Beyond T2 with three-electron density matrices: NSeN with N–Se at 1.9 Å, (10e, 9o)

The model geometry is linear, with these bond lengths in Å: each N–Se 1.61. From there N1–Se and N2–Se are set to 1.9 Å, the pieces moving rigidly. H is the Coulomb Hamiltonian of 10 electrons in the 9 natural orbitals of a ¹Ag CASSCF/cc-pVDZ solution, with 19 inner orbitals (8 ag, 1 b₁g, 1 b₂g, 1 b₃g, 4 b₁u, 2 b₂u, 2 b₃u) kept full. This finite model is defined by its integrals in double precision, and its lower bounds say nothing about the continuum.

Orbitals (D2h labels; main atomic weights):
1 (b₂u), 2 (b₃u): π(N–Se); Se 4p 69%, N 2p 31%
3 (b₁u): σ(N–Se); N 2p 64%, Se 4p 29%
4 (b₂g), 5 (b₃g): nonbonding π; N 2p 98%
6 (b₂u), 7 (b₃u): π*(N–Se); N 2p 69%, Se 4p 31%
8 (ag): σ*(N–Se); N 2p 85%, Se 4s 13%
9 (b₁u): σ*(N–Se); Se 4p 50%, N 2p 35%

The determinant Φ with occupations |222220000⟩ lies at −2508.2220 hartree. E is H's lowest singlet eigenvalue, in millihartree (mEh) from there, and −E will be called the correlation energy. How much of the gap that the two-electron conditions leave do the four three-electron conditions close, and which of them matter?

Energy bounds are rounded outwards (lower ones down, upper ones up). The gaps and percentages that follow come from the printed numbers, except the last sentence's shares, which are rounded to add up to 100%.

⟨H⟩ is linear in the one- and two-electron density matrices (the moments), so its minimum under conditions that every state obeys is a lower bound, here certified in interval arithmetic. The minimizing moments are called the optimum. With annihilators a, occupations n = a†a and their total N, ⟨B†B⟩ ≥ 0 for any linear combination B of monomials aa (D), a†a† (Q) or a†a (G). For aaa (T1) or a†aa (T2), the three-electron terms cancel in ⟨B†B + BB†⟩ ≥ 0. The moments are spin-invariant, and obey the sum rules ⟨X(N − 10)⟩ = ⟨XS_z⟩ = 0 for X = 1 or a†a.

Full CI (726 ¹Ag functions) gives a state Ψ with the leading weights |222220000⟩ 0.638, |222202000⟩ 0.055, |222020200⟩ 0.055, |222111100⟩ 0.047, |221211010⟩ 0.030, |221120110⟩ 0.030. Another singlet lies only about 57 mEh higher, so an optimum may resemble a mixture of states more than Ψ. Ψ proves E ≤ −359.12 and is numerically exact, so a lower bound's gap to that is its own slack. With two-electron moments alone:
conditions | E ≥ | gap | gap over −E | seconds
DQG | −411.5 | 52.38 | 15% | 0.4
DQG+T1 | −395.8 | 36.68 | 10% | 0.6
DQG+T1+T2 | −369.18 | 10.06 | 2.8% | 3.5

T1 and T2 each ask only that a sum of two squares be positive. With three-electron moments as further unknowns, each square can be held positive alone: ⟨B†B⟩ ≥ 0 for B of type aaa (D3) and a†a†a† (Q3), which add up to T1, and a†aa (E3) and a†a†a (F3), which add up to T2. The sum rules, now also with X = a†a†aa, tie the 120 electron triples to the 45 pairs. The unknowns grow from 288 to 4,526, and the new conditions are matrices of these sizes, by spatial symmetry.
operators | ag | b₁g | b₂g | b₃g | au | b₁u | b₂u | b₃u
D3, Q3, spin 1/2 | 30 | 26 | 30 | 30 | 28 | 32 | 32 | 32
D3, Q3, spin 3/2 | 11 | 13 | 11 | 11 | 14 | 8 | 8 | 8
E3, F3, spin 1/2 | 91 | 78 | 91 | 91 | 84 | 98 | 98 | 98
E3, F3, spin 3/2 | 41 | 39 | 41 | 41 | 42 | 40 | 40 | 40

Each line below adds some of them to DQG+T1+T2. An eigenvalue is the least value of a condition's mean square over B with coefficients of norm 1, and the last column has those below −10⁻⁵ of the conditions left out, at the optimum found. That optimum is uncertified. Its three-electron moments do not enter ⟨H⟩ and need not be unique, so one violated inequality can sometimes be mended at no cost, even where the whole condition cannot.
added | E ≥ | gap over −E | share of the DQG+T1+T2 gap closed | seconds | eigenvalues
D3 and Q3 | −369.17 | 2.8% | 0.1% | 82 | E3 −0.039, F3 −0.044
E3 | −367.25 | 2.3% | 19% | 65 | D3 −0.00014, Q3 −0.011, F3 −0.020
F3 | −363.83 | 1.3% | 53% | 62 | D3 −0.0039, Q3 −0.0014, E3 −0.012
E3 and F3 | −362.35 | 0.90% | 68% | 90 | D3 −0.00017, Q3 −0.0012
all four | −362.06 | 0.82% | 71% | 96 | –

With D3 and Q3, the optimum violates F3, for example on orbitals 1 [π(N–Se)], 4 [nonbonding π], 6 [π*(N–Se)] and 8 [σ*(N–Se)]. Take B₁ = a†₄↑a†₆↑a₈↓ and B₂ = a†₁↑a†₄↑a₈↓.
rounded mean of | Ψ | optimum
B₁†B₁ = (1−n₄↑)(1−n₆↑)n₈↓ = n₈↓ − n₄↑n₈↓ − n₆↑n₈↓ + n₄↑n₆↑n₈↓ | 0.0243 | 0.0332
B₂†B₂ = (1−n₁↑)(1−n₄↑)n₈↓ | 0.0014 | −0.0010
B₁†B₂ = (1−n₄↑)n₈↓a†₁↑a₆↑ | 0.0001 | −0.0109
The last column's −0.0010 for B₂ is already impossible, and the cross term makes it worse. For B = B₁ + 2B₂, ⟨B†B⟩ = 0.0332 − 4×0.0010 − 4×0.0109 = −0.0144, against 0.0303 in Ψ. T2 lets this pass, because the optimum's ⟨BB†⟩ is about 3.1, which makes up for it. Imposing this 2×2 block alone gains next to nothing.

With E3, the optimum violates F3, for example on orbitals 1, 2 [π(N–Se)] and 6, 7 [π*(N–Se)]. Take B₁ = a†₆↑a†₇↑a₂↓ and B₂ = a†₁↑a†₂↑a₂↓.
rounded mean of | Ψ | optimum
B₁†B₁ = n₂↓(1−n₆↑)(1−n₇↑) = n₂↓ − n₂↓n₆↑ − n₂↓n₇↑ + n₂↓n₆↑n₇↑ | 0.700 | 0.685
B₂†B₂ = (1−n₁↑)(1−n₂↑)n₂↓ | 0.003 | 0.000
B₁†B₂ = n₂↓a†₁↑a†₂↑a₇↑a₆↑ | −0.040 | −0.045
In the last column B₂ has a mean square of about zero, which by Cauchy–Schwarz leaves no room for such a cross term. For B = B₁ + 10B₂, ⟨B†B⟩ = 0.685 + 100×0.000 − 20×0.045 = −0.215, against 0.200 in Ψ. T2 lets this pass, because the optimum's ⟨BB†⟩ is about 2.1, which makes up for it. Imposing this 2×2 block alone gains next to nothing.

With F3, the optimum violates E3, for example on orbitals 8, 9 [σ*(N–Se)]. For B = a†₉↓a₉↑a₈↑, B†B = n₈↑n₉↑(1−n₉↓) = n₈↑n₉↑ − n₈↑n₉↑n₉↓ has the mean 0.0005 in Ψ, but −0.0008 in that optimum. T2 lets this pass, because the optimum's ⟨BB†⟩ is about 0.010, which makes up for it. Imposing this inequality alone gains next to nothing.

The optima can be compared with Ψ. In this selection, n with no arrow counts both spins, and S is an orbital's spin.
rounded mean of | Ψ | all four | DQG+T1+T2 | DQG
n₁, n₂ | 1.951 | 1.945 | 1.936 | 1.901
n₃ | 1.810 | 1.804 | 1.798 | 1.823
n₄, n₅ | 1.697 | 1.689 | 1.661 | 1.581
n₆, n₇ | 0.337 | 0.342 | 0.358 | 0.343
n₈ | 0.193 | 0.211 | 0.257 | 0.466
n₉ | 0.029 | 0.032 | 0.036 | 0.061
a†₇↑a†₇↓a₄↓a₄↑ | −0.245 | −0.243 | −0.242 | −0.256
a†₈↑a†₈↓a₃↓a₃↑ | −0.148 | −0.150 | −0.152 | −0.141
a†₈↑a†₈↓a₄↓a₄↑ | −0.068 | −0.078 | −0.084 | −0.066
S₃·S₈ | −0.044 | −0.044 | −0.044 | −0.023
S₆·S₇ | −0.039 | −0.039 | −0.041 | −0.038

So −362.06 ≤ E ≤ −359.12. The three-electron conditions divide the gap by about 10.06/2.94 = 3.4, for 27 times the run time. What is left is the sum of the certificate's squares in Ψ. In the one found, before rounding, F3 holds 58%, E3 holds 32% and Q3 holds 10%.